From density inequalities to an energy bound: Ni¹⁶⁺

Ni¹⁶⁺ (magnesium-like nickel) has 12 electrons and a fixed nucleus, with H = Σᵢ(−½∇ᵢ² − 28/rᵢ) + W (continuum, nonrelativistic, atomic units), where W sums 1/rᵢⱼ over 66 pairs. A state with density ρ has kinetic energy T ≥ K∫ρ^(5/3) with K = 2.235 (Lieb–Thirring, with Frank, Hundertmark, Jex and Nam's constant), and ⟨W⟩ ≥ D(ρ) − C∫ρ^(4/3) with C = 1.68 (Lieb–Oxford), where D is the Hartree energy. Use them to bound Ni¹⁶⁺'s lowest energy E.

Bounds are rounded outwards (lower ones down, upper ones up). Gaps and percentages come from the printed numbers.

The Hartree–Fock determinant [Ne] 3s² ¹S gives E ≤ −1380.8. It has T = 1380.9 against K∫ρ^(5/3) = 1002.3, and a repulsion 45.9 below its Hartree energy against the allowance C∫ρ^(4/3) = 96.3 (ρ spherically averaged). So Lieb–Thirring gives away 378.6, or 27% of T, and Lieb–Oxford 50.4.

Without W, Lieb–Thirring gives E ≥ −1.471 × 28² × 12^(1/3) ≥ −2641, where the exact shells give −28²(2/2 + 8/8 + 2/18) ≥ −1655.2. To keep W, use D(ρ) ≥ ∫Vρ − D(σ), which drops D(ρ − σ) ≥ 0. Here σ is a sum of Gaussians of charges q and radii a, with the potential V = Σq erf(r/a)/r. Then E ≥ 12μ − D(σ) + ∫min[Kρ^(5/3) − Cρ^(4/3) − (28/r − V + μ)ρ], minimized over ρ at each point. With (q, a) = (0.13, 0.005), (0.81, 0.024), (3.1, 0.073), (8, 0.2) and μ = −34, E ≥ −2337. That is still 681.8 below the bare shells.

Instead, apply Lieb–Thirring only to a share ε of T, just to tame the concave term, and keep the rest exact. As f(ρ) = εKρ^(5/3) − Cρ^(4/3) ≥ −C²ρ/(4εK), that costs about εT + 12C²/(4εK) = 1380.9ε + 3.79/ε, which suggests ε ≈ 0.052. The full bound is best at ε = 0.051, which leaves 12 electrons in h = −0.4745∇² − 28/r + V − C²/(0.204K), a shift of about 6.19. Then (q, a) = (1.5, 0.033), (7.1, 0.16), (3.4, 0.43) gives D(σ) ≤ 309.90 (the unrounded sum of self-energies near 27.2, 126, 10.7 and cross terms near 73.6, 13.3, 59.4) and, per electron, the lower bounds 1s² −331.34, 2s² −60.64, 2p⁶ −55.95, 3s² −26.03, so E ≥ −1171.72 − 309.90 ≥ −1481.7.

A better line under f is a tangent to its convex envelope g, taken at the local value of σ: f(ρ) ≥ g(σ) + g′(σ)(ρ − σ). For ε = 0.066, g = f above ρ = (C/(2εK))³ = 185, where the determinant has about 2.8 electrons. Now h = −0.467∇² − 28/r + V + g′(σ), with (q, a) = (0.2, 0.017), (1.3, 0.039), (7.2, 0.16), (3.3, 0.45). The tables give its terms at a few radii (adding V's parts as rounded), and then its filled levels beside the unscreened ones.

r | σ | V | g′(σ)
0.05 | 1050 | 4.0 + 24.2 + 49.2 + 8.2 = 85.6 | 2.63
0.1 | 225 | 2.0 + 13.0 + 44.9 + 8.1 = 68.0 | −4.53
0.2 | 71.5 | 1.0 + 6.5 + 33.2 + 7.8 = 48.5 | −4.78
0.5 | 1.91 | 0.4 + 2.6 + 14.4 + 5.8 = 23.2 | −4.78
1 | 0.0466 | 0.2 + 1.3 + 7.2 + 3.3 = 12.0 | −4.78

subshell | electrons | −28²/(1.868n²) | determinant's orbital energy | level ≥
1s | 2 | −420 | −327 | −321.90
2s | 2 | −105 | −57.9 | −59.42
2p | 6 | −105 | −53.0 | −55.50
3s | 2 | −46.6 | −20.7 | −24.83

With D(σ) ≤ 306.78 (the unrounded sum of self-energies near 0.939, 17.3, 129, 9.65 and cross terms near 6.90, 10.1, 1.65, 64.1, 10.7, 56.1) and ∫[σg′(σ) − g(σ)] ≤ 18.03, E ≥ −1145.30 − 306.78 − 18.03 ≥ −1470.2. Other shares, with σ refitted, give:

ε | constant shift: E ≥ | tangent: E ≥ | gain
0.02 | −1552.3 | −1552.2 | 0.1
0.03 | −1503.2 | −1502.1 | 1.1
0.1 | −1521.9 | −1477.2 | 44.7
0.3 | −1920.6 | −1563.9 | 356.7

Evaluating each step in the determinant splits the gap (uncertified):

step | constant, ε = 0.051 | tangent, ε = 0.066
Lieb–Oxford | 50.4 | 50.4
Lieb–Thirring on εT | 19.3 | 25.0
replacing f by a line | 29.1 | 12.3
D(ρ − σ) | 0.3 | 0.2
the rest (orbital relaxation, mesh and rounding) | 1.8 | 1.5

The pointwise, constant and tangent bounds miss the determinant by 69%, 7.3% and 6.5% of its energy. In the last, Lieb–Oxford causes 56% of the gap. The bound −1470.2 closes 67% of the bare shells' gap. Onsager's smearing, which needs no share of T, gives the best bound, E ≥ −1420.5. The pointwise, constant and tangent bounds took 0.5, 0.6 and 4 seconds, but the constant one started from the σ of Onsager's bound, which took 2.